Effective mass along ∇z from the ground state's density, in a base-centred orthorhombic lattice with space group C222

In the infinite continuum, H = −∇² + (∇²√ρ)/√ρ has ground state √ρ, where

ρ = 1 + 0.15 C₁ + 0.7 C₂ − 0.5 C₃
C₁ = cos z
C₂ = cos x cos y
C₃ = sin x sin y sin z

The coordinates are the phases of the reciprocal basis vectors, in which ∇² = ∂x² + 1.5∂y² + 0.5∂z². For small k along ∇z the lowest band is φ|k|². Bound φ = m/m*, which is also a mean-field condensate's superfluid fraction at this density.

Bounds are rounded outwards (lower ones down, upper ones up). Percentages come from the printed numbers.

For periodic u, the state √ρ exp(iκ(z + u)) has energy κ²J, where J = ⟨ρ|∇(z + u)|²⟩ is a mean over the cell. The best u is exact to order κ², so φ = min J/0.5. Subdividing the cell proves 0.14 ≤ ρ ≤ 1.86, so φ ≥ 0.14. By Cauchy–Schwarz, any conserved current also gives a lower bound. A uniform one gives φ ≥ 1/⟨1/ρ⟩ ≥ 0.79, and straight streamlines (Leggett) the mean of each line's harmonic mean, φ ≥ 0.95. At fixed z, ρ averages to 1 + 0.15 cos z, so the best u(z) gives the harmonic mean of that, φ ≤ 0.989.

Any u has a residual r = ∇·ρ∇(z + u), and correcting it would lower J by exactly ⟨r (−∇·ρ∇)⁻¹ r⟩. Replacing ρ there by its extremes puts the minimum between J − R/0.14 and J − R/1.86, where R = ⟨r (−∇²)⁻¹ r⟩. These ten waves are needed, with −∇²f = tf:

wave | t | mean square
f₁ = sin z | 0.5 | 1/2
f₂ = sin x sin y cos z | 3 | 1/8
f₃ = sin 2z | 2 | 1/2
f₄ = sin x sin y | 2.5 | 1/4
f₅ = cos x cos y sin z | 3 | 1/8
f₆ = sin x sin y cos 2z | 4.5 | 1/8
f₇ = cos 2x sin 2z | 6 | 1/4
f₈ = cos 2y sin 2z | 8 | 1/4
f₉ = sin 2x sin 2y cos z | 10.5 | 1/8
f₁₀ = cos 2x cos 2y sin 2z | 12 | 1/8

∇z·∇C₁ = −0.5 f₁, ∇z·∇C₂ = 0 and ∇z·∇C₃ = 0.5 f₂. So u = 0 has r = −0.075 f₁ − 0.25 f₂ and R = 0.075²×(1/2)/0.5 + 0.25²×(1/8)/3 ≈ 0.008229, giving 0.882 ≤ φ ≤ 0.992, which gains nothing from below. Next vary u in f₁ and f₂.

−∇·(C₁∇f₁) = (1/2) f₃
−∇·(C₂∇f₁) = (1/2) f₅
−∇·(C₃∇f₁) = −(1/2) f₆
−∇·(C₁∇f₂) = (5/4) f₄ + (7/4) f₆
−∇·(C₂∇f₂) = (11/8) f₉
−∇·(C₃∇f₂) = (1/8) f₃ − (3/8) f₇ − (1/2) f₈ + (3/4) f₁₀

With coefficients c₁ and c₂, J = 0.5 + 0.075 c₁ + 0.0625 c₂ + 0.25 c₁² + 0.375 c₂². Near its minimum, u = −0.15 f₁ − 0.08 f₂ has J ≈ 0.49178 and
r = −0.01 f₂ + 0.00625 f₃ + 0.015 f₄ + 0.0525 f₅ + 0.0585 f₆ + 0.015 f₇ + 0.02 f₈ + 0.077 f₉ − 0.03 f₁₀.
Then R ≈ 0.000348 (its largest parts being 33% from f₅, 27% from f₆ and 20% from f₉), so 0.9785 ≤ φ ≤ 0.9832. The best u has the symmetry of ∇z·∇ρ, and all such waves up to a cutoff give:

symmetrized waves in u | J/0.5 ≤ | φ ≥ | φ ≤ | width/(1 − φ) | time
5 with t ≤ 3 | 0.9833 | 0.9799 | 0.9830 | 18% | 0.9 ms
11 with t ≤ 6.5 | 0.9830 | 0.9812 | 0.9829 | 9.8% | 1 ms
25 with t ≤ 11 | 0.98276 | 0.98234 | 0.98273 | 2.3% | 1 ms
57 with t ≤ 20.5 | 0.982707 | 0.982614 | 0.982700 | 0.50% | 2 ms
126 with t ≤ 34.5 | 0.9826903 | 0.9826820 | 0.9826897 | 0.044% | 3 ms
282 with t ≤ 60 | 0.98268870 | 0.98268792 | 0.98268865 | 0.0042% | 8 ms
545 with t ≤ 94 | 0.98268854 | 0.98268849 | 0.98268853 | 0.00023% | 21 ms

So 1.01761643 ≤ m*/m ≤ 1.01761648. Second order in ρ − 1 gives 1 − 0.008229/0.5, which is provably too high, by about 4.9% of 1 − φ. Along ∇x, φ lies in [0.9342, 0.9343], so that direction is heavier. Along ∇y, φ lies in [0.9005, 0.9006], so that direction is heavier.

Changing the modulation gives:

ρ | second order | certified φ
1 + 0.075 C₁ + 0.35 C₂ − 0.25 C₃ | 0.9959 | [0.9958, 0.9959]
1 + 0.7 C₂ − 0.5 C₃ | 0.9948 | [0.9945, 0.9946]
1 + 0.15 C₁ − 0.5 C₃ | 0.9835 | [0.9831, 0.9832]
1 + 0.15 C₁ + 0.7 C₂ | 0.9888 | [0.9884, 0.9885]